Ground-state energy of soft matter in 3 dimensions with the dome-shaped repulsion max(0, 1 − (r/2.6)²)³

Identical classical particles lie in 3 dimensions at mean density 1, with the pair energy v(r) = max(0, 1 − (r/2.6)²)³. They may coincide. Bound e₀, the infimum of the energy per particle e over all periodic configurations, with any cell and any number of particles in it.

Bounds are rounded outwards (lower ones down, upper ones up). Unless stated otherwise, gaps come from the printed bounds.

Poisson summation gives, for any smooth and rapidly falling radial h,
e = [ĥ(0) − h(0)]/2 + ½ Σ n (v − h)(r) + ½ Σ m ĥ(k),
where n is the mean number of partners at distance r, m ≥ 0 is the Bragg intensity at |k| > 0 (1 for each reciprocal vector of a lattice), and transforms use exp(−2πik·x). The first term is Cohn and Kumar's bound if h ≤ v and ĥ ≥ 0. Numerically v̂(0) = 11.2186, and v̂ dips to −0.13 at k = 0.58, so h = v isn't allowed. The bcc crystal has its first Bragg shell at 1.122, and putting that at the dip would take (1.122/0.58)³ = 7.2 particles per site.

The best trial crystal from a wider scan, and four of its rivals, with each pair on a site costing v(0) = 1. Both v and e use the unrounded r, and e covers all shells, with the tail bounded.
crystal | per site | first three r (n) on other sites | v(r) | e, at most
fcc | 8 | 2.245 (96), 3.175 (48), 3.888 (192) | 0.0165, 0, 0 | 4.292
ideal hcp | 8 | 2.245 (96), 3.175 (48), 3.666 (16) | 0.0165, 0, 0 | 4.292
bcc | 7 | 2.087 (56), 2.41 (42), 3.408 (84) | 0.0449, 0.00279, 0 | 4.317
bcc | 8 | 2.182 (64), 2.52 (48), 3.564 (96) | 0.0258, 0.000224, 0 | 4.332
fcc | 7 | 2.147 (84), 3.037 (42), 3.719 (168) | 0.0322, 0, 0 | 4.351

A certificate of degree 3. With x = 0.25πr² and y = πk²/0.25, the transform takes x, x², x³ times e⁻ˣ to 1.5 − y, 3.75 − 5y + y², 13.125 − 26.25y + 10.5y² − y³ times 0.25^(−3/2) e⁻ʸ. So
h = (0.9989 + 0.1421x + 0.1396x² − 0.04673x³) e⁻ˣ has
ĥ = 0.25^(−3/2) (1.12221875 + 0.3865625y − 0.351065y² + 0.04673y³) e⁻ʸ.
Interval arithmetic proves h ≤ v and ĥ ≥ 0. It's nearly tight at r = 0 (v = 1.000, h = 0.9989), r = 2.28 (v = 0.01233, h = 0.01224) and k = 0.59 (ĥ = 0.00071). With ĥ(0) = 8.9778 it gives e₀ ≥ 3.98.

Higher degrees, verified in the same way, with the best of five widths. Gaps are relative to the correlation energy, 1.317, by which the upper bound undercuts the 5.609 of uncorrelated particles. The shells (uncertified) are the first with a weight over 0.001 in the relaxed optimum, the cheapest n, m ≥ 0 that obey Poisson's formula to that degree. No configuration need have them.
degree | x/πr² | r (n) | k (m) | lower bound | gap | seconds (for that width)
3 | 0.25 | 0 (6.59), 2.277 (111) | 0.589 (14.6) | 4.003 | 22% | 0.07
7 | 0.25 | 0 (6.77), 2.265 (105), 3.8 (261) | 0.577 (13.5), 0.968 (33.6) | 4.120 | 13% | 0.1
15 | 0.25 | 0 (6.79), 2.264 (104), 3.711 (196) | 0.576 (13.4), 0.945 (25.2) | 4.133 | 12% | 0.1
27 | 0.25 | 0 (6.79), 2.263 (104), 3.711 (194) | 0.576 (13.4), 0.944 (24.9) | 4.133 | 12% | 0.3
41 | 0.6 | 0 (6.79), 2.264 (104), 3.708 (194) | 0.576 (13.4), 0.944 (24.9) | 4.133 | 12% | 0.5
So 4.133 ≤ e₀ ≤ 4.292.

The gap, from unrounded values, shell by shell in the best trial state:
shell | n or m | share of gap
r = 0 | 7 | under 0.1%
r = 2.245 | 96 | 1.0%
r = 3.175 | 48 | 32.6%
k = 0.546 | 8 | 29.3%
k = 0.63 | 6 | 29.0%
k = 0.891 | 12 | 4.0%
Farther shells supply 4.1%.

The last h also proves e₀ ≥ 4.633ρ − 0.5 at every density ρ. If no two particles are closer than r₀, h ≤ v is only needed beyond it, and degree 41 gives e ≥ 4.141 for r₀ = 0.1, e ≥ 4.204 for r₀ = 0.2 and e ≥ 4.308 for r₀ = 0.3. So no configuration that keeps all particles 0.3 apart can reach e₀.